Bounds on the magnetization of the Hubbard model with correlated hopping on the kagome strip at n = 7/5

Spin-½ electrons move on an infinite one-dimensional lattice with sites A, B, C, D and E in each cell. Each cell's bonds, with the far end's cell offset in brackets, are of three types:
  α (spokes): A–B, A–C, A–D, A–E
  β (edges): B–D, C–E
  γ (edges): D–B(1), E–C(1)
Coordination numbers are 4 for A, and 3 for B, C, D and E.

  H = Σ_bonds [−t T_ij + κ(X_ij + X_ji)] + Σ_sites U d_i,

with T_ij = Σ_σ (c†_iσ c_jσ + h.c.), n_i = n_i↑ + n_i↓, d_i = n_i↑ n_i↓ and X_ij = Σ_σ (c†_iσ c_jσ + h.c.) n_i,−σ. Here t = 1, κ = −0.5 and U = 8. There are n = 7/5 electrons per site, or 7 per cell. Let m be twice the total Sᶻ per site, and e(m) the lowest energy per site at that m. How large can m be in a ground state, with and without a field term −b m?

Bounds are rounded outwards (lower ones down, upper ones up), and the lines' intercepts down. Percentages come from the printed numbers, and the percentage of saturation is rounded up.

Lower bounds come from Anderson's argument. In a symmetry-averaged state equivalent terms have equal means, so one cell of H − μ Σ n_i − 2bSᶻ has the same mean as any cluster operator h with the same total coefficient for each type of term. That mean is at least the lowest level of h over all particle numbers. The equivalent sites are B ~ C ~ D ~ E. The coefficients are optimized on the sites A0 B0 D0 B1, and then on A0 B0 C0 D0 E0 B1 C1, there with T_ij and S_i·S_j allowed on further pairs (S_i the spin at i), in 3 s a point. Sites are named by position, so B1 is site B of cell 1. Upper bounds are from matrix-product states of bond dimension up to 56. The gap between the two is given relative to the energy 1.718 that the lowest trial state gains over uncorrelated sites, filled at random so as to minimize just the on-site terms. These have energy 3.200.

At m = 1/15, with sites numbered from 1 as listed, the coefficients on four sites, at μ = 8.92 and b = 0, round to
  h = −4.59 T_12 + 0.59 T_13 − 2 T_23 − 2 T_34 + 0.14 X_12 − 2.14 X_13 + 2.01 X_21 − 4.01 X_31 + 0.21 X_23 − 2.21 X_32 − 1.56 X_34 − 0.44 X_43 + 8 d_1 + 8 d_2 + 10.69 d_3 + 13.31 d_4 − 8.92 n_1 − 10.26 n_2 − 12.06 n_3 − 13.36 n_4.
With 0, 1, 2, … electrons the lowest levels are about 0.00, −15.40, −32.26, −44.92, −54.13, −56.134, −56.147, −55.35, −49.20. The proved minimum gives e ≥ [−56.1472 + 8.92 × 7]/5 ≥ 1.258. A separate certificate, not shown, has less rounded coefficients, and its own minimum over all particle numbers gives 1.260.

At m = 7/15, the coefficients on four sites, at μ = 8.34 and b = 0.45, round to
  h = −4.44 T_12 + 0.44 T_13 − 2 T_23 − 2 T_34 + 0.31 X_12 − 2.31 X_13 + 1.74 X_21 − 3.74 X_31 − 0.18 X_23 − 1.82 X_32 − 1.65 X_34 − 0.35 X_43 + 8 d_1 + 6.98 d_2 + 12.23 d_3 + 12.79 d_4 − 8.34 n_1 − 8.59 n_2 − 12.31 n_3 − 12.46 n_4 − 0.9 Sᶻ_1 − 0.99 Sᶻ_2 − 0.81 Sᶻ_3 − 1.8 Sᶻ_4.
The levels are about 0.00, −15.48, −30.95, −43.57, −51.15, −52.885, −52.875, −51.03, −43.40. The proved minimum gives e ≥ [−52.8855 + 8.34 × 7 + 0.45 × 7/3]/5 ≥ 1.308. A separate certificate with less rounded coefficients gives 1.310.

The table's other lower bounds, including all those on 7 sites, come from separate certificates that are not shown. Unless stated otherwise, what follows uses the better lower bound in each row. Full polarization is m = 3/5. Each certificate holds at every m, as a line of slope b below e(m).
m | lower bound, 4 sites | lower bound, 7 sites | upper bound | gap | the better bound's line
0 | 1.260 | 1.350 | 1.482 | 7.7% | 1.35
1/15 | 1.260 | 1.350 | 1.492 | 8.3% | 1.349 + 0.002m
1/5 | 1.260 | 1.352 | 1.511 | 9.3% | 1.344 + 0.038m
1/3 | 1.265 | 1.378 | 1.539 | 9.4% | 1.234 + 0.432m
2/5 | 1.280 | 1.409 | 1.556 | 8.6% | 1.219 + 0.475m
7/15 | 1.310 | 1.442 | 1.575 | 7.7% | 1.203 + 0.511m
3/5 | 1.372 | 1.513 | 1.620 | 6.2% | –
At full polarization any large enough b will do, so no line is listed.

Without a field, no line may lie above a trial energy at the ground state's m. Here the state with m = 0 reaches 1.482, so m ≤ (1.482 − 1.203)/0.511 ≤ 0.55. That is 92% of saturation at most. By convexity and spin reversal e(0) is the minimum, so full polarization costs at least 1.513 − 1.482 = 0.031 and at most 1.620 − 1.350 = 0.27 per site. To beat the state with m = 0, saturation needs b ≥ (1.513 − 1.482)/0.6 ≥ 0.051.

Convexity also brackets the field that holds a given m between chords (lower limits under 0.01 are left out):
  m = 1/15: b ≤ (1.620 − 1.350)/(8/15) ≤ 0.51
  m = 1/5: b ≤ (1.620 − 1.352)/0.4 ≤ 0.67
  m = 1/3: b ≤ (1.620 − 1.378)/(4/15) ≤ 0.91
  m = 2/5: b ≤ (1.620 − 1.409)/0.2 ≤ 1.06
  m = 7/15: b ≤ (1.620 − 1.442)/(2/15) ≤ 1.34